Blume–Capel model on the honeycomb lattice, with J₁, J₂, J₃, J₄, h and D

The infinite honeycomb lattice consists of the integer points (x, y) with x − y not divisible by 3, with metric R² = x² + xy + y². Each site has a spin S = 0 or ±1, and H = Σ J SᵢSⱼ + Σ D Sᵢ² − Σ h Sᵢ, counting each pair once, with couplings labelled by symmetry class.

class | R² | example | pairs per site
1 | 1 | (1,0) to (0,1) | 3/2
2 | 3 | (2,0) to (0,1) | 3
3 | 4 | (−1,0) to (1,0) | 3/2
4 | 7 | (−2,0) to (0,1) | 3

Bound the ground-state energy per site, E₀, for (J₁, J₂, J₃, J₄, h, D) = (6, 2, 2, −1, 35, 8), (−12, 2, 1, 1, 1, 10), (20, 6, 3, 1, 54, −3) and (20, −2, 3, −18, 7, 31).

With spatial averages M = ⟨S⟩, Q = ⟨S²⟩ and C = ⟨SᵢSⱼ⟩, the energy per site is E = (3/2)J₁C₁ + 3J₂C₂ + (3/2)J₃C₃ + 3J₄C₄ − hM + DQ. An inequality that holds in every state of a small cluster can be averaged over all the cluster's symmetry images. That makes it a linear constraint on these moments in any configuration, periodic or not. Below, a, b, c, … are the values on a cluster's sites, in order, and brackets give the classes of their pairs. Each step adds a constraint that the last optimum violates, and minimizes E again. The steps were picked from a wider search, with the final certificate known.

For (6, 2, 2, −1, 35, 8), E = −35M + 8Q + 9C₁ + 6C₂ + 3C₃ − 3C₄. Term by term, E ≥ −56 at the moments (M, Q, C₁, C₂, C₃, C₄) = (1, 0, −1, −1, −1, 1).
On the site a (1,0), the integer N = a has ⟨N⟩ = M and ⟨N²⟩ = Q, so N(N−1) ≥ 0 gives L₁ = −M + Q ≥ 0. It was −1 at the last optimum; now linear programming gives E ≥ −48 at (1, 1, −1, −1, −1, 1).
On (2,0), (0,1) [in class 2], (a+b−1)(a+b−2) ≥ 0 gives L₂ = 1 − 3M + Q + C₂ ≥ 0. It was −2; now E ≥ −36 at (1, 1, −1, 1, −1, 1).
On (1,0), (0,1) [in class 1], (a+b)(a+b−1) ≥ 0 gives L₃ = −M + Q + C₁ ≥ 0. It was −1; now E ≥ −27 at (1, 1, 0, 1, −1, 1).
On (−1,0), (1,0) [in class 3], (a+b−1)(a+b−2) ≥ 0 gives L₄ = 1 − 3M + Q + C₃ ≥ 0. It was −2; now E ≥ −65/3 at (1/3, 1, −2/3, −1, −1, 1).
On the sites of L₄, (a+b)(a+b−1) ≥ 0 gives L₅ = −M + Q + C₃ ≥ 0. It was −1/3; now E ≥ −43/2 at (1/2, 1, −1/2, −1/2, −1/2, 1).
On the sites of L₃, −a − b + ab ≥ −1 in all 3² states, so L₆ = 1 − 2M + C₁ ≥ 0. It was −1/2; now E ≥ −71/4 at (1/4, 3/4, −1/2, −1, −1/2, 1).
On the triangle a (1,0), b (3,1), c (0,2) [ac in class 2; ab, bc in 4], (a−b+c)(a−b+c−1) ≥ 0 gives L₇ = −M + 3Q + 2C₂ − 4C₄ ≥ 0. It was −4; now E ≥ −91/6 at (1/3, 1, −1/3, −1, −2/3, 1/6).
On the regular hexagon a (1,0), b (2,0), c (0,1), d (2,1), e (0,2), f (1,2) [ab, ac, bd, ce, df, ef in 1; ad, ae, bc, bf, cf, de in 2; af, be, cd in 3], N = a+b+c+d+e+f has ⟨N⟩ = 6M and ⟨N²⟩ = 6Q + 12C₁ + 12C₂ + 6C₃, so (N−4)(N−5) ≥ 0 gives L₈ = 10 − 27M + 3Q + 6C₁ + 6C₂ + 3C₃ ≥ 0. It was −6; now E ≥ −51/4 at (5/6, 5/6, 2/3, 2/3, 2/3, 3/4).
The certificate is E + 51/4 = (11/4)L₁ + (3/4)L₄ + (9/2)L₆ + (3/4)L₇ + (3/4)L₈, in which no term is negative. From above, a search of periodic cells suggests S = 0 where 4x − y ≡ 1, 8 mod 18; otherwise S = +1 (12-site cell). Per cell SᵢSⱼ sums to 12 over 18, 24 over 36, 12 over 18 and 27 over 36 pairs, which matches the optimum, so E₀ = −51/4.
Relative to the ordering energy (a uniformly random configuration’s energy minus this one’s), 16/3 + 51/4 = 217/12, the gap went 239%, 195%, 129%, 79%, 49%, 48%, 28%, 13%, 0, and dropping one constraint reopens it to 3.4% (L₁), 2.8% (L₄), 13% (L₆), 9.7% (L₇) or 13% (L₈). The simpler choice of S = 0 where x − y ≡ 1, 5 mod 9; otherwise S = +1 (6-site cell) has moments (2/3, 2/3, 1/3, 4/9, 4/9, 5/9), so the certificate's nonzero term is L₄ = 1/9, and it lies (3/4)·(1/9) = 1/12 above the lower bound.

For (−12, 2, 1, 1, 1, 10), E = −M + 10Q − 18C₁ + 6C₂ + (3/2)C₃ + 3C₄. With L₁ to L₈, E ≥ −55/2 at (−1, 0, 1, −1, −1, −1).
On the centred triangle a (1,−1), b (1,0), c (2,0), d (0,1) [ab, bc, bd in 1; ac, ad, cd in 2], N = a−2b+c+d has ⟨N⟩ = M and ⟨N²⟩ = 7Q − 12C₁ + 6C₂, so N(N−1) ≥ 0 gives L₉ = −M + 7Q − 12C₁ + 6C₂ ≥ 0. It was −17; now E ≥ −117/14 at (−1, 5/7, 1, 1, −1, −1).
On the sites of L₉, 2b² − 2ab + ac + ad − 2bc − 2bd + cd ≥ −1 in all 3⁴ states, so L₁₀ = 1 + 2Q − 6C₁ + 3C₂ ≥ 0. It was −4/7; now E ≥ −49/6 at (−1, 1/3, 7/9, 1, −1, −1).
On a (1,−1), b (1,0), c (2,0), d (−1,1), e (0,2) [ab, bc in 1; ac, bd, be, de in 2; ad, ce in 3; ae, cd in 4], N = 2a−3b+2c+d+e has ⟨N⟩ = 3M and ⟨N²⟩ = 19Q − 24C₁ − 2C₂ + 8C₃ + 8C₄, so N(N−1) ≥ 0 gives L₁₁ = −3M + 19Q − 24C₁ − 2C₂ + 8C₃ + 8C₄ ≥ 0. It was −82/3; now E ≥ −115/42 at (−1, 1/3, 47/126, 4/21, 1, −1).
On the sites of L₈, N = a−b−c+d+e−f has ⟨N⟩ = 0 and ⟨N²⟩ = 6Q − 12C₁ + 12C₂ − 6C₃, so N(N−1) ≥ 0 gives L₁₂ = Q − 2C₁ + 2C₂ − C₃ ≥ 0. It was −65/63; now E ≥ −79/38 at (−15/38, 23/38, −5/76, −33/38, −1, −1).
On a (1,−1), b (1,0), c (2,0), d (−1,1), e (0,1), f (0,2), add these lines, whose means follow the arrows:
  2(a² + c² + d² + f²) + b² + e² → 10Q
  2be − 3(ab + bc + de + ef) → −10C₁
  4(ac + df) − 3(ae + bd + bf + ce) → −4C₂
  4(ad + cf) → 8C₃
  4(af + cd) → 8C₄
Over 3⁶ states the least sum is 0, so L₁₃ = 5Q − 5C₁ − 2C₂ + 4C₃ + 4C₄ ≥ 0. It was −221/76; now E ≥ −2083/1368 at (104/171, 1, 59/114, 2/57, 2/57, −283/456).
On a (1,−1), b (1,0), c (2,0), d (−1,1), e (0,1), f (0,2) [ab, bc, be, de, ef in 1; ac, ae, bd, bf, ce, df in 2; ad, cf in 3; af, cd in 4], N = a−b+c+d−e+f has ⟨N⟩ = 2M and ⟨N²⟩ = 6Q − 6C₁ − 4C₂ + 4C₃ + 4C₄, so N(N−1) ≥ 0 gives L₁₄ = −M + 3Q − 3C₁ − 2C₂ + 2C₃ + 2C₄ ≥ 0. It was −275/684; now E ≥ −4/3 at (0, 2/3, 4/9, 1/9, 0, −2/9).
The certificate is E + 4/3 = (1/6)L₉ + (4/3)L₁₀ + (1/15)L₁₁ + (3/2)L₁₂ + (3/10)L₁₃ + (19/30)L₁₄. Take S = −1 where x + y ≡ 0, 1 mod 6; S = +1 for 3, 4; otherwise S = 0 (12-site cell). Per cell SᵢSⱼ sums to 8 over 18, 4 over 36, 0 over 18 and −8 over 36 pairs, which matches the optimum, so E₀ = −4/3.
Relative to the ordering energy, 20/3 + 4/3 = 8, the gap went 327%, 88%, 85%, 18%, 9.3%, 2.4%, 0, and dropping one constraint reopens it to 1.2% (L₉), 13% (L₁₀), 1.7% (L₁₁), 16% (L₁₂), 9.3% (L₁₃) or 2.4% (L₁₄). As Q = 2/3 + (1/6)L₉ − (2/3)L₁₀ + (1/6)L₁₁ − (2/3)L₁₄, any configuration within ε of E₀ has 2/3 − (20/19)ε ≤ Q ≤ 2/3 + (5/2)ε.

For (20, 6, 3, 1, 54, −3), E = −54M − 3Q + 30C₁ + 18C₂ + (9/2)C₃ + 3C₄. With L₁ to L₁₄, E ≥ −111/2 at (0, 1, −1, −1, −1/3, −1).
On a (1,0), b (2,0), c (0,1), d (0,2), add:
  −(a + b + c + d) → −4M
  ab + ac + cd → 3C₁
  ad + bc → 2C₂
  bd → C₃
Over 3⁴ states the least sum is −2, so L₁₅ = 2 − 4M + 3C₁ + 2C₂ + C₃ ≥ 0. It was −10/3; now E ≥ −71/2 at (1/3, 1, −1/3, −1/3, 1, −1).
On (−2,0), (0,1) [in class 4], (a+b)(a+b−1) ≥ 0 gives L₁₆ = −M + Q + C₄ ≥ 0. It was −1/3; now E ≥ −69/2 at (1/3, 1, −1/3, −1/3, 1, −2/3).
On the parallelogram a (1,0), b (2,0), c (−1,1), d (0,1), add:
  −(a + b + c + d) → −4M
  ab + ad + cd → 3C₁
  ac + bd → 2C₂
  bc → C₄
Over 3⁴ states the least sum is −2, so L₁₇ = 2 − 4M + 3C₁ + 2C₂ + C₄ ≥ 0. It was −5/3; now E ≥ −1067/35 at (10/21, 1, −1/21, −7/30, 18/35, 18/35).
On the sites of L₁₃, add:
  −3(a + c + d + f) − 6(b + e) → −24M
  2(b² + e²) → 4Q
  4be + 2(ab + bc + de + ef) → 12C₁
  2(ae + bd + bf + ce) + ac + df → 10C₂
  ad + cf → 2C₃
  af + cd → 2C₄
Over 3⁶ states the least sum is −6, so L₁₈ = 3 − 12M + 2Q + 6C₁ + 5C₂ + C₃ + C₄ ≥ 0. It was −239/210; now E ≥ −2613/94 at (11/47, 1, −25/47, −3/47, 31/47, 31/47).
On the centred triangle a (1,−1), b (1,0), c (2,0), d (0,1), add:
  −(a + b + c + d) → −4M
  ab + bc + bd → 3C₁
  ac + ad + cd → 3C₂
Over 3⁴ states the least sum is −2, so L₁₉ = 2 − 4M + 3C₁ + 3C₂ ≥ 0. It was −34/47; now E ≥ −387/14 at (2/7, 1, −3/7, 1/7, 1/7, 1/7).
The certificate is E + 387/14 = (48/7)L₆ + (15/7)L₁₅ + (9/14)L₁₇ + (33/14)L₁₈ + (3/14)L₁₉ + (54/7)(1 − Q). Take S = −1 where 4x − y ≡ 1, 4, 7, 14, 16 mod 21; otherwise S = +1 (14-site √7×√7 cell). Per cell SᵢSⱼ sums to −9 over 21, 6 over 42, 3 over 21 and 6 over 42 pairs, which matches the optimum, so E₀ = −387/14.
Relative to the ordering energy, −2 + 387/14 = 359/14, the gap went 109%, 31%, 27%, 11%, 0.60%, 0, and dropping one constraint reopens it to 13% (L₆), 11% (L₁₅), 3.3% (L₁₇), 8.2% (L₁₈) or 0.60% (L₁₉). For general couplings the multipliers are (12J₁ − 36J₂ − 18J₃ − 36J₄ + 3h)/14 on L₆, (9J₁ − 6J₂ + 18J₃ − 6J₄ − 3h)/14 on L₁₅, (9J₁ − 6J₂ − 3J₃ + 36J₄ − 3h)/14 on L₁₇, (6J₂ + 3J₃ + 6J₄ + 3h − 9J₁)/14 on L₁₈, (3J₁ + 12J₂ − 15J₃ − 30J₄ − h)/14 on L₁₉ and (6J₂ + 3J₃ + 6J₄ + 3h − 9J₁ − 7D)/7 on (1 − Q). Varying h alone, the proof holds for 43 ≤ h ≤ 57. Below 43 the structure is beaten by S = −1 where 2x − 5y ≡ 1, 2, 5, 13, 16, 17 mod 24; otherwise S = +1 (16-site cell), with moments (1/4, 1, −1/2, 1/6, 1/6, 1/6). Above 57 it is beaten by S = −1 at (2,0), (0,1); otherwise S = +1, with periods (3,0), (0,3) (6-site √3×√3 cell), with moments (1/3, 1, −1/3, 1/3, −1/3, −1/3).

For (20, −2, 3, −18, 7, 31), E = −7M + 31Q + 30C₁ − 6C₂ + (9/2)C₃ − 54C₄. With L₁ to L₁₉, E ≥ −463/6 at (−1, 1/3, −1, 1, −1, 1).
On a (0,−1), b (1,0), c (2,0), d (−1,1) [bc in 1; ab, ad, bd in 2; ac, cd in 4], 2c² − ab − 2ac + ad + 2bc − bd − 2cd ≥ −1 in all 3⁴ states, so L₂₀ = 1 + 2Q + 2C₁ − C₂ − 4C₄ ≥ 0. It was −16/3; now E ≥ −39/2 at (−5/6, 1/6, −1, −2/3, −1, 0).
On a (1,0), b (2,0), c (−1,1), d (0,2), e (1,2), add:
  2c − (a + d) − 2(b + e) → −4M
  2(b² + c² + e²) → 6Q
  2(ab + de) → 4C₁
  4be + ad − 2(ac + cd) → C₂
  2(ae + bd) → 4C₃
  −4(bc + ce) → −8C₄
Over 3⁵ states the least sum is −1, so L₂₁ = 1 − 4M + 6Q + 4C₁ + C₂ + 4C₃ − 8C₄ ≥ 0. It was −10/3; now E ≥ −253/16 at (−3/4, 1/4, −1, −2/3, −1/8, 1/24).
On the sites of L₈, N = a+b+c+d+e+f has ⟨N⟩ = 6M and ⟨N²⟩ = 6Q + 12C₁ + 12C₂ + 6C₃, so N(N−1) ≥ 0 gives L₂₂ = −M + Q + 2C₁ + 2C₂ + C₃ ≥ 0. It was −59/24; now E ≥ −8879/696 at (61/232, 385/696, −101/348, 5/116, 71/348, 43/116).
On the sites of L₈, N = a+b+c+d+e+f has ⟨N⟩ = 6M and ⟨N²⟩ = 6Q + 12C₁ + 12C₂ + 6C₃, so (N−1)(N−2) ≥ 0 gives L₂₃ = 1 − 9M + 3Q + 6C₁ + 6C₂ + 3C₃ ≥ 0. It was −67/116; now E ≥ −277/22 at (1/6, 29/66, −3/11, 2/33, 5/33, 7/22).
On a (−2,0), b (−1,0), c (0,1), d (0,2) [ab, cd in 1; bc in 2; ac, bd in 4; ad in a further class 6, with R² = 12], N = a+b−c−d has ⟨N⟩ = 0 and ⟨N²⟩ = 4Q + 4C₁ − 2C₂ − 4C₄ − 2C₆, so N(N−1) ≥ 0 gives 2Q + 2C₁ − C₂ − 2C₄ − C₆ ≥ 0. On a (0,−1), b (2,0), c (4,0), d (−1,1) [ad in 2; bc in 3; ab, bd in 4; ac, cd in a further class 10, with R² = 21], N = a−b−c+d has ⟨N⟩ = 0 and ⟨N²⟩ = 4Q + 2C₂ + 2C₃ − 4C₄ − 4C₁₀, so N(N−1) ≥ 0 gives 2Q + C₂ + C₃ − 2C₄ − 2C₁₀ ≥ 0. On a (1,−1), b (−2,0), c (2,1), d (0,2) [cd in 2; ab, ac, ad in 4; bd in 6; bc in 10], N = b+c+d−2a has ⟨N⟩ = M and ⟨N²⟩ = 7Q + 2C₂ − 12C₄ + 2C₆ + 2C₁₀, so N(N−1) ≥ 0 gives −M + 7Q + 2C₂ − 12C₄ + 2C₆ + 2C₁₀ ≥ 0. Adding these three with weights 2, 1 and 1 cancels C₆ and C₁₀ and leaves L₂₄ = −M + 13Q + 4C₁ + C₂ + C₃ − 18C₄ ≥ 0. It was −35/33; now E ≥ −5017/402 at (1/6, 131/134, −58/201, −26/201, 5/201, 42/67).
On the sites of L₇, −ab + ac − bc ≥ −1 in all 3³ states, so L₂₅ = 1 + C₂ − 2C₄ ≥ 0. It was −77/201; now E ≥ −9533/768 at (1/6, 101/128, −5/16, −1/64, 13/384, 63/128).
The certificate is E + 9533/768 = (2893/256)L₂₀ + (133/256)L₂₁ + (239/256)L₂₂ + (5/12)L₂₃ + (61/256)L₂₄ + (45/256)L₂₅. Take S = −1 where x − y ≡ 1, 5 mod 9; otherwise S = +1 (6-site cell). Per cell SᵢSⱼ sums to −3 over 9, 2 over 18, 1 over 9 and 10 over 18 pairs, and the moments are (1/3, 1, −1/3, 1/9, 1/9, 5/9), so −9533/768 ≤ E₀ ≤ −23/2. The gap, (133/256)·(4/9) + (239/256)·(1/3) + (61/256)·(14/9) = 701/768, comes from L₂₁ = 4/9, L₂₂ = 1/3 and L₂₄ = 14/9. The search did not close it.
Relative to the ordering energy, 62/3 + 23/2 = 193/6, the gap went 204%, 25%, 13%, 3.9%, 3.4%, 3.0%, 2.8%, and dropping one constraint widens it to 72% (L₂₀), 6.6% (L₂₁), 9.2% (L₂₂), 3.6% (L₂₃), 3.4% (L₂₄) or 3.0% (L₂₅). The simpler choice of S = +1 everywhere has moments (1, 1, 1, 1, 1, 1), so the certificate's nonzero terms are L₂₁ = 4, L₂₂ = 5 and L₂₃ = 10, and it lies (133/256)·4 + (239/256)·5 + (5/12)·10 = 8381/768 above the lower bound.

The searches whose results were kept took 1 s.